LiH³⁺ at a bond length of 0.4 in a magnetic field of 4: finding a lower bound with a short, complete proof

An electron moves around two fixed nuclei on the z axis: A, of charge 3, at z = −0.2, and B, of charge 1, at z = 0.2. Its distances are a from A, b from B and ρ from the axis. A magnetic field of strength 4 is parallel to z. In the symmetric gauge, and with spin left out, it adds 4²/8 times the squared distance from the axis. E is the lowest level with angular momentum 0 about the z axis. In atomic units, without the constant Coulomb energy between A and B,
  H = −∇²/2 + V, with V = −3/a − 1/b + 2ρ².
A large variational calculation gives a computed E, which guides the searches but is not used in the proofs. The task is to prove a lower bound without a basis set, and to find an upper bound.

Use the prolate spheroidal coordinates λ = 5(a + b)/2 and μ = 5(a − b)/2, and let p = λ² − μ², so that λ ≥ 1, −1 ≤ μ ≤ 1 and V = 2(1 − μ²)(λ² − 1)/25 − 20λ/p + 10μ/p. The lowest state is unique and has no nodes, so it is a function of λ and μ. With Δ = ∇²,
  |∇λ|² = 25(λ² − 1)/p, |∇μ|² = 25(1 − μ²)/p, ∇λ·∇μ = 0, Δλ = 50λ/p, Δμ = −50μ/p.

The local energy of φ = exp(−S) is
  W = Hφ/φ = V + ΔS/2 − |∇S|²/2.
For any state ψ of this form, integration by parts gives ⟨ψ|H − W|ψ⟩ = ∫|∇ψ − ψ∇φ/φ|²/2 ≥ 0, so E ≥ inf W (Barta's inequality). Here S must be finite inside the region. It may have cusps, but no kink across a surface, which would add a delta function to W. To be checked by hand, the proof must be short, so allow at most 20 terms in the numerator of W minus a constant, as one fraction in λ and μ. Limits are for ε → 0⁺. Proved bounds are rounded outwards, the window comes from the printed bounds, and its percentage is rounded up.

A beam search adds simple terms to S one at a time, within that limit, with constants sized from the variational calculation. At each step it keeps up to three forms of S, judged by their gap to the computed E and the length of the numerator, and in all it tries about 90. The steps below retrace the start of the winning form, and show in hindsight that all but the last fall short of the final bound. Each new term is compared with others that are picked afterwards, from those that do clearly worse, or from the best few of those that are too long for the search.

Start with S = αλ + βμ, for which
  W = −25α²(λ² − 1)/(2p) − 25β²(1 − μ²)/(2p) + 2(1 − μ²)(λ² − 1)/25 + 5(5α − 4)λ/p + 5(2 − 5β)μ/p.
A search over simple configurations finds a few that bound inf W from above.
  At λ = 2, μ = 1 (on the axis, 0.20 from B), W is W₁ = −25α²/2 + 50α/3 − 25β/3 − 10.
  At λ = 2, μ = −1 (on the axis, 0.20 from A), W is W₂ = −25α²/2 + 50α/3 + 25β/3 − 50/3.
So inf W ≤ W₁/2 + W₂/2 = −25α²/2 + 50α/3 − 40/3 = −70/9 − 25(3α − 2)²/18. Whatever the coefficients, that is at most −7.7.

Some candidates for a term γf, with all the coefficients optimized (computed):
  f | terms in the numerator | best γ | inf W
  μ²/(5 + λ) | 34 | −0.46 | −6.84
  μ⁵ | 14 | no gain (meaning under about 1% of what is left to gain)
  μ²/(0.5 + μ²) | 30 | −0.093 | −7.56
  λμ⁴ | 16 | −0.022 | −7.11
  μ² | 10 | −0.069 | −6.77
  1/λ | 12 | no gain
The winning form has f = μ², for which Δf = 50(1 − 3μ²)/p, so that S = αλ + βμ + γμ².
The winning form has two more terms, λ²(1 − μ²) and λ(1 − μ²)(λ² − 1)/(1 + λ), which raise inf W to about −6.54 (computed). But no short proof is found beyond this step, so stop here.
This step's optimum has α ≈ 0.714, β ≈ 0.407 and γ ≈ −0.0693. To leave room to round the coefficients, aim for E ≥ −6.8. No short proof of that is found, so settle for E ≥ −7. The best bound proved along the way is E ≥ −6.56, with S = 71λ/100 + 33μ/80 − 37μ²/400 − 9λ²(1 − μ²)/400 + λ(1 − μ²)(λ² − 1)/(25(1 + λ)), but its proof is not short enough to check by hand.

Round the coefficients to fractions one at a time, optimizing the rest again. Repeat with larger denominators, and keep the shortest proof found. With S = 7λ/10 + 2μ/5 − μ²/15,
  ∂S/∂λ = 7/10
  ∂S/∂μ = 2/5 − 2μ/15
  ΔS = −5(2 − 21λ + 12μ − 6μ²)/(3p)
Multiply W + 7 by D = 1800(λ² − μ²), which is positive, one part at a time:
  D(V + 7) = −36000λ + 18000μ + 12456λ² − 12456μ² + 144λ⁴ − 144μ⁴ − 144λ⁴μ² + 144λ²μ⁴
  DΔS/2 = −3000 + 31500λ − 18000μ + 9000μ²
  D|∇S|²/2 = 11025(λ² − 1) + 400(1 − μ²)(3 − μ)²
    = −7425 − 2400μ + 11025λ² − 3200μ² + 2400μ³ − 400μ⁴
  N = D(W + 7) = 4425 − 4500λ + 2400μ + 1431λ² − 256μ² − 2400μ³ + 144λ⁴ + 256μ⁴ − 144λ⁴μ² + 144λ²μ⁴
W is lowest near λ = 1.4, μ = −0.61, so try simple squares, including some that are small there, along with factors that can't be negative in any configuration, and choose among them by linear programming:
  N = 375(3 − 2λ)² + 100(1 − μ)(3 + 5μ)² + 10(3 + 5μ)²(3 + μ²)/3 + 2λ²(3 − 8μ²)² + 96λ⁴(1 − μ²) + 48(1 − μ²)(λ² − 1)² + 12 + 9λ² + 12μ² + 518μ⁴/3 + 16λ²μ⁴
In the final forms, every term is a product of squares and of factors that are nonnegative in the allowed ranges, so W ≥ −7 everywhere, and E ≥ −7.

For an upper bound, try ψ = P exp(−S), with S = αλ and P a polynomial. With the parameters optimized (computed), a constant polynomial gives −5.831.
For one more term in it, 11 candidates are tried. The best, and a few of those that do clearly worse, would give:
  μ: −6.289
  λμ: −6.136
  λμ²: −5.859
Keep μ.
The other 10 are tried for the next term, and are listed in the same way:
  λ: −6.290
  λ³: −6.297
  μ²: −6.344
  λ²μ²: −6.314
  λ²: −6.298
Keep μ².

Take S = 3λ/4 and P = 7 − 3μ + μ². By the variational principle E ≤ ⟨WP² + |∇P|²/2⟩/⟨P²⟩, where ⟨X⟩ is the mean of X with weight exp(−2S). Here
  W = V + ΔS/2 − |∇S|²/2 = 225/(32p) − 2/25 − 5λ/(4p) + 10μ/p − 225λ²/(32p) + 2λ²/25 + 2μ²/25 − 2λ²μ²/25
  P² = 49 − 42μ + 23μ² − 6μ³ + μ⁴
  |∇P|²/2 = 25(9 − 12μ − 5μ² + 12μ³ − 4μ⁴)/(2p)
The volume element is proportional to λ² − μ², with μ from −1 to 1 and λ from 1 to ∞. Every integrand is then a polynomial times exp(−kλ), and the integrals Aₙ of λⁿ exp(−kλ) obey Aₙ = A₀ + nAₙ₋₁/k.
With the exact means, ⟨P²⟩ ≈ 56.133 and ⟨WP² + |∇P|²/2⟩ ≈ −355.94, which proves E ≤ −6.341.

Together, −7 ≤ E ≤ −6.341, a window of 0.659. The continuum starts at 2, so the state is bound, and the window is at most 8.0% of its binding energy.